Bose–Bose mixture on the chain at filling 1/2 + 1/2

Each site of the infinite chain holds any number of bosons a and b, with n = n_a + n_b. A site has 2 neighbours.
H = −Σ_⟨ij⟩ K_ij + Σ u_i, with K_ij = a_i†a_j + ½b_i†b_j + h.c. and u = n_a(n_a − 1) + n_b(n_b − 1) + (3/2)n_a n_b.
Bound e, the lowest energy per site at mean density ⟨n_a⟩ = 1/2 and ⟨n_b⟩ = 1/2.

Bounds and percentage ranges are rounded outwards (lower ends down, upper ends up), and the tail's coefficients down. Gaps and other percentages come from the printed numbers.

Anderson's bound writes H as a sum of overlapping cluster Hamiltonians h, each at least its lowest level. A chemical potential handles the density: replacing u by v = u + 0.5n_a − 0.3n_b shifts e by 0.1. Each h conserves N = Σ n, so small N can be diagonalized (levels at or near the minimum are rounded down, to certified floors). For the tail of large N, h is bounded by a sum of one-site floors, since K_ij ≤ κ_i + κ_j with κ = n_a + ½n_b, and minimizing over the composition gives u ≥ (7/8)n² − n. Of the coefficients of n_a and n_b, the lower is used for n.
A bond has h = −K₁₂ + ½(v₁ + v₂). On |a, b⟩, |ab, 0⟩ (symmetrized) it is [0.1, −3/2; −3/2, 0.85]. For N = 0…4 the lowest levels, with their (N_a, N_b), are 0, −0.75 (1, 0), −1.0712 (1, 1), −1.022 (2, 1), −0.543 (2, 2). For whole n the floor is 0.4375n² − 1.25n ≥ n − 2.8125 on each end, so h ≥ N − 5.625, which is at least −0.625 from N = 5 on. So e ≥ −0.1 − 1.0712 ≥ −1.172.

For the star of bonds around a site, let h be 0.65u + 0.33n_a − 0.13n_b at the centre, plus the mean of 0.35u + 0.62n_a + 0.17n_b − K over its 2 neighbours. For N = 0…6 the lowest levels, with their (N_a, N_b), are 0, −0.392 (0, 1), −0.557 (1, 1), −0.5606 (2, 1), −0.441 (2, 2), −0.174 (2, 3), 0.222 (3, 3). For whole n the floor is 0.56875n² − 1.32n ≥ 0.3n − 1.05125 on the centre and 0.15312n² − 0.365n ≥ 0.3n − 0.71752 on each of 2 tips, so h ≥ 0.3N − 2.48629, which is at least −0.3863 from N = 7 on. The stars add up to H with u replaced by u + 0.95n_a + 0.04n_b, so e ≥ −0.495 − 0.5606 ≥ −1.056.

Trial states bound e from above. The best Gutzwiller product of one-site states that was found has probabilities P(0), P(1), … ≈ 0.248, 0.530, 0.198, 0.023, 0.001, <0.001, … with |⟨a⟩| = 0.68 and |⟨b⟩| = 0.65. From its unrounded amplitudes, on-site energy 0.471 and hopping −1.351 give e ≤ −0.880. Products of clusters of 2 sites, holding 1/2 of the bonds, give −0.905. Matrix-product states of bond dimension 2, 4 and 8 give −0.943, −0.956 and −0.960.

In the table, a cluster's bonds first have equal weights within a class, each with its share of its ends. Then each u, n_a, n_b and bond gets its own weight. The chemical potential is optimized for every entry. Sectors up to the listed N are certified one by one, on symmetric states, which hold the lowest level by Perron–Frobenius. Gaps from the reweighted bounds to −0.960 are relative to T = 1.37, the size of the hopping energy in the matrix-product state.
clusters | sites | N ≤ | states in the largest sector | e ≥ (equal) | e ≥ (reweighted) | gap | seconds
bonds | 2 | 18 | 50 | −1.172 | −1.172 | 15% | 0.8
stars | 3 | 8 | 117 | −1.059 | −1.055 | 6.9% | 0.5
4 consecutive sites | 4 | 10 | 1568 | −1.030 | −1.021 | 4.5% | 3

Once averaged over the lattice's symmetries, a state has the same ⟨n⟩, ⟨u⟩ and ⟨K⟩ throughout each class, and reweighting exploits that. The optimum of the equally weighted 4 consecutive sites has these uncertified averages:
part | averages | its best share of the class's u or K
α: 2 sites of degree 1 | ⟨n⟩ = 1.00, ⟨u⟩ = 0.336 | 0.15
β: 2 sites of degree 2 | ⟨n⟩ = 1.00, ⟨u⟩ = 0.387 | 0.85
2 bonds α–β | ⟨K⟩ = 1.42 | 0.50
1 bond β–β | ⟨K⟩ = 1.37 | 0.50
After reweighting, ⟨u⟩ = 0.380 on sites and ⟨K⟩ = 1.40 on bonds. Leaving the weights of n, of u or of the bonds unoptimized gives −1.024, −1.028 or −1.027. With all weights free, also making equivalent sites agree on every P(n) up to n = 4 adds nothing visible. At the reweighted optimum (−1.021) the 4-site cluster has N = 4, and P(n) ≈ 0.220, 0.574, 0.194, 0.012, <0.001, … on a site of degree 2, against 0.227, 0.563, 0.195, 0.015, <0.001, … in the matrix-product state. Thus −1.021 ≤ e ≤ −0.960, and the Gutzwiller bound is too high by 5.8% to 11% of T.

With the hopping scaled by s, using reweighted 4 consecutive sites:
s | e ≥ | Gutzwiller e ≤
1/4 | −0.096 | −0.018
1/2 | −0.354 | −0.247
3/4 | −0.677 | −0.550
5/4 | −1.375 | −1.224
3/2 | −1.735 | −1.575
2 | −2.463 | −2.290
As e is concave in s, the true hopping energy at s = 1 is at least (−2.463 + 0.96)/1 = −1.503 and at most (−0.96 + 0.354)/0.5 = −1.212.